Two-sided bounds on the three lowest ¹Fᵉ levels of the two-electron ion with Z = 1.25

Two electrons move in continuous space around a fixed nucleus of charge 1.25. In atomic units,
H = p₁²/2 + p₂²/2 − 1.25/r₁ − 1.25/r₂ + 1/r₁₂.
The ¹Fᵉ sector has L = 3, even parity and symmetry in the positions of 1 and 2. It has no s orbitals, so its continuum starts at E∞ = −0.1953125, the 2p energy of the one-electron ion. Enclose its lowest levels E₁ ≤ E₂ ≤ E₃, relative to the binding energies Bₖ = E∞ − Eₖ.

Bounds and the final ranges are rounded outwards (lower ends down, upper ends up). Gaps, shortfalls and percentages in the text come from the printed numbers, unless stated otherwise.

Dropping the repulsion. Removing the positive term 1/r₁₂ lowers every level and leaves the hydrogenic energies −0.78125/n₁² − 0.78125/n₂², of which those with both particles above 2p lie in the continuum. So E₁ ≥ −0.24414063 (2p4f), E₂ ≥ −0.22656250 (2p5f), E₃ ≥ −0.21701389 (2p6f) and E₄ ≥ −0.21125638 (2p7f). These products are symmetrized and coupled to L = 3. The radial functions begin 2p ∝ r exp(−0.625r), 4f ∝ r³ exp(−0.3125r), 5f ∝ r³(1 − 0.0625r) exp(−0.25r), 6f ∝ r³(1 − (5/48)r + 0.00241r²) exp(−(5/24)r) and 7f ∝ r³(1 − 0.134r + 0.00531r² − 6.33e-5r³) exp(−(5/28)r).

Bazley's projection. Part of the repulsion can be put back: summed over the lowest j of these states, Cauchy–Schwarz gives 1/r₁₂ ≥ Σ |m⟩(D⁻¹)ₘₙ⟨n| with Dₘₙ = ⟨m|r₁₂|n⟩. For 2p4f, 2p5f, 2p6f and 2p7f,
D ≈ [15.0, −4.11, −1.49, −0.832; −4.11, 25.6, −7.10, −2.65; −1.49, −7.10, 38.7, −10.4; −0.832, −2.65, −10.4, 54.2],
D⁻¹ ≈ [0.0711, 0.0134, 0.00597, 0.00289; 0.0134, 0.0444, 0.00980, 0.00425; 0.00597, 0.00980, 0.0295, 0.00624; 0.00289, 0.00425, 0.00624, 0.0199],
whose diagonal keeps 95%, 92%, 87% and 80% of their mean repulsions 0.0752, 0.0485, 0.0338 and 0.0250. Adding such a matrix, unrounded, to the j energies and diagonalizing gives the bounds below, for some of the j tried. States left out keep their energies, and are named in brackets where they set a bound.
j | up to | E₁ ≥ | E₂ ≥ | E₃ ≥ | E₄ ≥
1 | 2p4f | −0.22656250 (2p5f) | −0.21701389 (2p6f) | −0.21125638 (2p7f) | −0.20751954 (2p8f)
2 | 2p5f | −0.21701389 (2p6f) | −0.21125638 (2p7f) | −0.20751954 (2p8f) | −0.20495757 (2p9f)
3 | 2p6f | −0.21125638 (2p7f) | −0.20751954 (2p8f) | −0.20495757 (2p9f) | −0.20312500 (2p10f)
4 | 2p7f | −0.20751954 (2p8f) | −0.20495757 (2p9f) | −0.20312500 (2p10f) | −0.20176912 (2p11f)
5 | 2p8f | −0.20495757 (2p9f) | −0.20312500 (2p10f) | −0.20176912 (2p11f) | −0.20073785 (2p12f)
25 | 2p28f | −0.19731282 | −0.19658659 | −0.19624146 (2p29f) | −0.19619447
26 | 2p29f | −0.19731282 | −0.19658659 | −0.19619447 | −0.19618056 (2p30f)
28 | 2p31f | −0.19731282 | −0.19658659 | −0.19619447 | −0.19607544 (2p32f)
30 | 2p33f | −0.19731282 | −0.19658659 | −0.19619447 | −0.19598833 (2p34f)
31 | 2p34f | −0.19731282 | −0.19658659 | −0.19619447 | −0.19595901
33 | 2p36f | −0.19731282 | −0.19658659 | −0.19619447 | −0.19595901

Temple and Lehmann. Take the bound on E₄, rounded down, as ρ = −0.19596. No level lies between E₃ and ρ, so (H − E₃)(H + 0.19596) ≥ 0. Any ψ with ⟨H⟩ < −0.19596 and variance σ² then gives E₃ ≥ ⟨H⟩ − σ²/(−0.19596 − ⟨H⟩). Temple's bound uses the third Rayleigh–Ritz function, and Lehmann's the function that maximizes the right-hand side, among
ψ = [Aw₂²P(Ω) + Aw₁w₂P(Ω − 2) + Aw₁²P(Ω − 4)] exp(−0.625r₁ − 0.037r₂) + [Aw₂²P(Ω − 2) + Aw₁w₂P(Ω − 3)] exp(−0.48r₁ − 0.48r₂) + (1 ↔ 2),
where wⱼ = xⱼ + iyⱼ, A = w₁z₂ − z₁w₂, and each P(n) is any polynomial of degree n in r₁, r₂, r₁₂ (absent for n < 0). For φ = Aw₂² exp(−0.625r₁ − 0.037r₂), with θᵢ the angle at particle i,
Hφ/φ ≈ −0.195997 − 1.102/r₂ + 1/r₁₂,
[H, r₁₂]φ/φ ≈ −6/r₁₂ + 0.625 cos θ₁ + 0.037 cos θ₂ + 2w₁/(w₂r₁₂),
so a factor 1 + 0.25r₁₂ cancels φ's pole at r₁₂ = 0. In ψ the exchange term adds a node there, which changes that factor to 1 + (1/6)r₁₂. The table gives the Ritz upper bound, that function's variance, the two lower bounds, and the gap from Lehmann to Ritz.
Ω | terms | Ritz | σ² | Temple | Lehmann | gap/B₃ | seconds
1 | 4 | −0.06647 | 0.00340 | – | – | – | 0.01
2 | 12 | −0.19616 | 7.94e-8 | −0.19656 | −0.19633 | 0.19 | 0.04
3 | 28 | −0.196184 | 1.31e-7 | −0.19677 | −0.196215 | 0.035 | 0.07
4 | 57 | −0.1961879 | 1.12e-7 | −0.19668 | −0.1961954 | 0.0086 | 0.2
5 | 103 | −0.1961885 | 6.44e-8 | −0.19648 | −0.1961951 | 0.0075 | 0.5
6 | 171 | −0.1961888 | 2.82e-8 | −0.19632 | −0.1961949 | 0.0070 | 1
7 | 265 | −0.1961889 | 9.96e-9 | −0.196233 | −0.1961943 | 0.0062 | 3
Up to Ω = 1 the Ritz value exceeds −0.19596, so no lower bound is given. Interval arithmetic certifies −0.1961943 ≤ E₃ ≤ −0.1961889, and the upper bound gives the scale B₃ ≈ 0.0008764.

A certificate of 10 terms:
ψ = (1 − 0.0573r₂ − 0.00154r₁₂ + 0.000777r₂² + 0.0000258r₂r₁₂ − 0.00000284r₂³ − 0.0000000971r₂²r₁₂) Aw₂² exp(−0.625r₁ − 0.037r₂) + (0.000123r₁) Aw₁w₂ exp(−0.625r₁ − 0.037r₂) + (−0.784r₂ + 0.618r₁₂) Aw₂² exp(−0.48r₁ − 0.48r₂) + (1 ↔ 2)
has ⟨H⟩ ≈ −0.1960911 and σ² ≈ 1.62e-8. Subtracting 1.62e-8/0.0001311 gives E₃ ≥ −0.196215, which is 0.030 B₃ short of the upper bound. Refitting without each term in turn, with unrounded coefficients, multiplies the shortfall by 1.2, 1.9, 1.3, 3.0, 1.4, 4.8, 1.5, 1.0, 1.0, 1.0. With so few terms the bound is still weaker than Bazley's −0.19619447.

Lehmann's bound on E₃ at Ω = 5, with other proved values of ρ, each rounded down, and its shortfall from the upper bound −0.1961889:
level that ρ bounds, and how | ρ | E₃ ≥ | shortfall/B₃
E₄, Bazley, j = 26 | −0.19618056 | −0.19657 | 0.43
E₄, as above | −0.19596 | −0.1961951 | 0.0071
Taking E∞ for ρ, as if no level lay between, would return −0.19584, which exceeds the upper bound and is false.

Level 2. The lower bound on E₃, rounded down, now serves as ρ = −0.196195, with
ψ = [Aw₂²P(Ω) + Aw₁w₂P(Ω − 2) + Aw₁²P(Ω − 4)] exp(−0.625r₁ − 0.044r₂) + [Aw₂²P(Ω − 2) + Aw₁w₂P(Ω − 3)] exp(−0.48r₁ − 0.48r₂) + (1 ↔ 2). Its first term has Hφ/φ ≈ −0.19628 − 1.074/r₂ + 1/r₁₂.
Ω | terms | Ritz | σ² | Temple | Lehmann | gap/B₂ | seconds
1 | 4 | −0.19653 | 1.54e-7 | −0.19699 | −0.19683 | 0.24 | 0.01
2 | 12 | −0.196571 | 2.23e-7 | −0.19717 | −0.196620 | 0.039 | 0.04
3 | 28 | −0.1965753 | 1.79e-7 | −0.19705 | −0.1965853 | 0.0079 | 0.09
4 | 57 | −0.1965763 | 1.03e-7 | −0.19685 | −0.1965850 | 0.0069 | 0.2
5 | 103 | −0.1965767 | 4.52e-8 | −0.19670 | −0.1965846 | 0.0062 | 0.5
6 | 171 | −0.1965769 | 1.52e-8 | −0.196617 | −0.1965836 | 0.0053 | 1
7 | 265 | −0.1965770 | 4.15e-9 | −0.196588 | −0.1965812 | 0.0033 | 4
At Ω = 2, by the unrounded values, Lehmann gives up about 1.5e-4 in ⟨H⟩ to cut σ² from 2.23e-7 to 4.50e-8. So −0.1965812 ≤ E₂ ≤ −0.1965770, and the upper bound gives the scale B₂ ≈ 0.001265.

A certificate of 9 terms:
ψ = (r₂ + 0.34r₁₂ + 0.061r₂² − 0.071r₁r₂ + 0.071r₁r₁₂ − 0.0017r₁₂² − 0.00073r₂³ + 0.00069r₁r₂² − 0.00069r₁r₂r₁₂) Aw₂² exp(−0.625r₁ − 0.044r₂) + (1 ↔ 2)
has ⟨H⟩ ≈ −0.19636073 and σ² ≈ 3.73e-8. Subtracting 3.73e-8/0.00016573 gives E₂ ≥ −0.1965858, which is 0.0070 B₂ short of the upper bound. Refitted without each term in turn, the shortfall grows by factors of 1.1, 1.7, 1.6, 1.7, 1.7, 1.8, 5.1, 1.8, 1.8.

Uncertified moments of three trial functions for E₂, where a cusp is the mean logarithmic slope of ψ/A at contact:
function | Ritz, Ω = 2 | Lehmann, Ω = 2 | Ritz, Ω = 7
⟨r₁⟩ = ⟨r₂⟩ | 64.89 | 91.87 | 64.12
⟨r₁₂⟩ | 125.9 | 179.8 | 124.3
⟨1/r₁₂⟩ | 0.009780 | 0.005931 | 0.01017
cusp in r₁ (Kato's value: −0.625) | −0.6250 | −0.6250 | −0.6250

Level 1. The lower bound on E₂, rounded down, now serves as ρ = −0.196582, with
ψ = [Aw₂²P(Ω) + Aw₁w₂P(Ω − 2) + Aw₁²P(Ω − 4)] exp(−0.625r₁ − 0.094r₂) + [Aw₂²P(Ω − 2) + Aw₁w₂P(Ω − 3)] exp(−0.48r₁ − 0.48r₂) + (1 ↔ 2). Its first term has Hφ/φ ≈ −0.19973 − 0.874/r₂ + 1/r₁₂.
Ω | terms | Ritz | σ² | Temple | Lehmann | gap/B₁ | seconds
0 | 1 | −0.19684 | 3.77e-6 | −0.212 | −0.212 | 7.7 | 0.01
1 | 4 | −0.19721 | 4.31e-7 | −0.19790 | −0.19783 | 0.31 | 0.01
2 | 12 | −0.197280 | 1.30e-7 | −0.19747 | −0.197359 | 0.040 | 0.04
3 | 28 | −0.197291 | 3.13e-8 | −0.197336 | −0.197310 | 0.0096 | 0.1
4 | 57 | −0.1972933 | 5.39e-9 | −0.1973009 | −0.1972959 | 0.0013 | 0.2
5 | 103 | −0.1972934787 | 6.13e-10 | −0.19729435 | −0.19729377 | 1.5e-4 | 0.6
6 | 171 | −0.1972934915 | 5.88e-11 | −0.197293575 | −0.197293518 | 1.3e-5 | 1
7 | 265 | −0.197293492449 | 5.233e-12 | −0.1972934999 | −0.1972934955 | 1.5e-6 | 4
So −0.1972934955 ≤ E₁ ≤ −0.197293492449, and the upper bound gives the scale B₁ ≈ 0.001981.

A certificate of 8 terms:
ψ = (1 + 0.056r₂ + 0.05r₁₂ − 0.0027r₁r₂ − 0.0013r₂r₁₂ + 0.0027r₁r₁₂ + 0.000025r₂³ + 0.0000099r₂²r₁₂) Aw₂² exp(−0.625r₁ − 0.094r₂) + (1 ↔ 2)
has ⟨H⟩ ≈ −0.1972898 and σ² ≈ 2.46e-8. Subtracting 2.46e-8/0.0007078 gives E₁ ≥ −0.197325, which is 0.016 B₁ short of the upper bound. Refitted without each term in turn, the shortfall grows by factors of 1.7, 2.0, 2.7, 4.5, 1.8, 4.5, 7.7, 1.6. With so few terms the bound is still weaker than Bazley's −0.19731282.

Where the slack in E₁ is. By quadrature, each range of the larger distance holds these shares of the Ritz function's probability and variance:
max(r₁, r₂) | probability at Ω = 5 | σ² at Ω = 2 | σ² at Ω = 5
below 2 | < 0.1% | < 0.1% | < 0.1%
2 to 10 | < 0.1% | 16.0% | 35.8%
10 to 70 | 53.5% | 71.5% | 50.9%
70 to 200 | 46.5% | 12.5% | 12.8%
above 200 | < 0.1% | < 0.1% | 0.5%

Bazley's slack. At j = 33, with an eigenvector of about 0.603 2p7f − 0.542 2p6f − 0.441 2p8f + 0.30 2p5f + …, the bound E₁ ≥ −0.19731282 falls short of the best upper bound by 0.0098 B₁. By the unrounded bounds, adding the single state 3p4f recovers 0.29% of the shortfall, 3d4d 3.3% and 4p4f 0.018%. These gains needn't add, and these states together recover 3.6%.

What follows. Far out, the outer electron feels −0.25/r, so B = 0.03125/ν² defines an effective quantum number ν. One unit of energy is about 27.211 eV, and the approximate values come from the lower ends. The last 3 columns show how far each lower bound falls short of the best upper one, divided by that level's scale.
k | Bₖ | ≈ Bₖ in eV | ν | no repulsion | Bazley | Lehmann
1 | 0.001980992449 to 0.001980995500 | 0.0539 | 3.971 to 3.972 | 24 | 0.0098 | 1.5e-6
2 | 0.0012645 to 0.0012687 | 0.0344 | 4.963 to 4.972 | 24 | 0.0076 | 0.0033
3 | 0.0008764 to 0.0008818 | 0.0238 | 5.95 to 5.98 | 24 | 0.0064 | 0.0062